Anharmonic zero-point energy of HgF₂

In dimensionless normal coordinates q ∈ ℝ⁴, without rotational and Coriolis terms, model HgF₂ by H = Σωᵢ(pᵢ² + qᵢ²)/2 + V₃ + V₄ + 0.008Σqᵢ⁶, with pᵢ = −i∂ᵢ. In cm⁻¹, ω₁ = 640 (Hg–F stretch), ω₂ = 565 (Hg–F stretch), ω₃ = 170 (bend) and ω₄ = 170 (bend), and

V₃ = −65q₁²q₂ − 21q₂³ + 11(q₂q₃² + q₂q₄²),
V₄ = 0.99q₁⁴ + 6q₁²q₂² − 2.9(q₁²q₃² + q₁²q₄²) + 1.1q₂⁴ − 2(q₂²q₃² + q₂²q₄²) + 0.15(q₃⁴ + q₄⁴) + 0.3q₃²q₄².

These are the leading terms, rounded, of a fit to B3LYP/def2-TZVPP gradients, and the sextic wall is added by hand. Bound the lowest eigenvalue E. All claims are about this model, not about experiment.

Bounds, including any figure marked "at least", are rounded outwards (lower ones down, upper ones up), and the threshold for t is rounded up. Widths and percentages come from the printed numbers.

The wall is needed. Without it, the potential along q = t(0, 1, 1, 0) is 367.5t² − 10t³ − 0.75t⁴, negative beyond t = 16.5, so a wave packet moved out there has arbitrarily low energy.

The harmonic ground state has energy 772.5, plus ¾(0.99 + 1.1 + 0.3) + ¼(6 − 5.8 − 4 + 0.3) = 0.9175 from V₄ and 0.06 from the wall. So E ≤ 773.4775. At second order, V₃'s mean slopes lower this by 53²/1130 = 2.486, and its three-quantum states by 0.834 (0.572 from q₁²q₂). The result, 770.158, is no bound.

For polynomials Wᵢ(q), ‖(∂ᵢ + Wᵢ)ψ‖² ≥ 0 says that pᵢ² ≥ ∂ᵢWᵢ − Wᵢ². So E ≥ L if the potential plus Σωᵢ(∂ᵢWᵢ − Wᵢ²)/2 − L is a sum of squares. A semidefinite program finds W and Gram matrices of sizes 10, 6, 6, 2, 6, 2, 2 and 1, which are then made exact and checked. The slack is the distance from L to the best upper bound, 770.194, relative to the 3.28 by which the harmonic state lies above that.

terms in Wᵢ | coefficients | L | slack | time
linear | 5 | 461.6 | 9410% | 100 ms
linear, and qᵢ², qᵢ³ | 10 | 710.9 | 1810% | 100 ms
any quadratic (without qᵢ³) | 12 | 665.5 | 3190% | 200 ms
cubic in qᵢ and one other mode | 28 | 769.75 | 14% | 200 ms
any cubic | 28 | 769.75 | 14% | 200 ms

Ritz's method gives E ≤ 771.02 with up to 2 quanta (15 states), 770.195 with up to 4 quanta (70 states) and 770.194 with up to 6 quanta (210 states). Up to 14 quanta change none of these digits.

The last certificate's largest terms are

W₁ ≈ 0.998q₁ − 0.07q₁q₂ − 0.002q₁q₃² − 0.002q₁q₄² + 0.002q₁q₂²
W₂ ≈ 0.999q₂ − 0.069 − 0.037q₂² − 0.035q₁² + 0.012q₃²
W₃ ≈ 0.997q₃ + 0.026q₂q₃ − 0.007q₁²q₃ − 0.006q₂²q₃ + 0.001q₃³
W₄ ≈ 0.997q₄ + 0.026q₂q₄ − 0.007q₁²q₄ − 0.006q₂²q₄ + 0.001q₄³

To first order, −65q₁²q₂ calls for 2·(−65)/1845 = −0.070 as the coefficient of q₁q₂ in W₁; the optimum has −0.070. The dual program is a relaxation: it minimizes the energy over moments of q that obey just these inequalities. The next table gives the fall in L when one Wᵢ alone is kept linear, and uncertified moments for linear W / cubic W / the best Ritz state.

mode | loss | ⟨q⟩ | ⟨q²⟩ | ⟨q⁴⟩
1 (640) | 84 | 0 | 1.072 / 0.505 / 0.505 | 105.02 / 0.63 / 0.76
2 (565) | 39 | 0.030 / 0.094 / 0.094 | 0.623 / 0.514 / 0.513 | 35.12 / 0.64 / 0.80
3 (170) | 0.051 | 0 | 0.991 / 0.503 / 0.503 | 89.78 / 0.76 / 0.76
4 (170) | 0.051 | 0 | 0.991 / 0.503 / 0.503 | 89.78 / 0.76 / 0.76

Of the first row's slack, the second row (one-mode terms) removes 81%, and the fourth (those and pairs of modes) 99.86%. For this model of HgF₂, 769.75 ≤ E ≤ 770.194, a width of 0.058% of E. The harmonic value 772.5 is too high by at least 2.3, and the second-order one is not excluded. With the wall raised from 0.008, the same methods give [770.04, 770.32] (width 0.28) at 0.024 and [770.40, 770.76] (width 0.36) at 0.08.

Gaps and ratios use the printed bounds unless stated. Intermediate decimals and uncertified values are each rounded from full precision, but the second-order result uses the printed terms. The final lower bound is the row 'any cubic', and needs its whole certificate, not just the terms printed.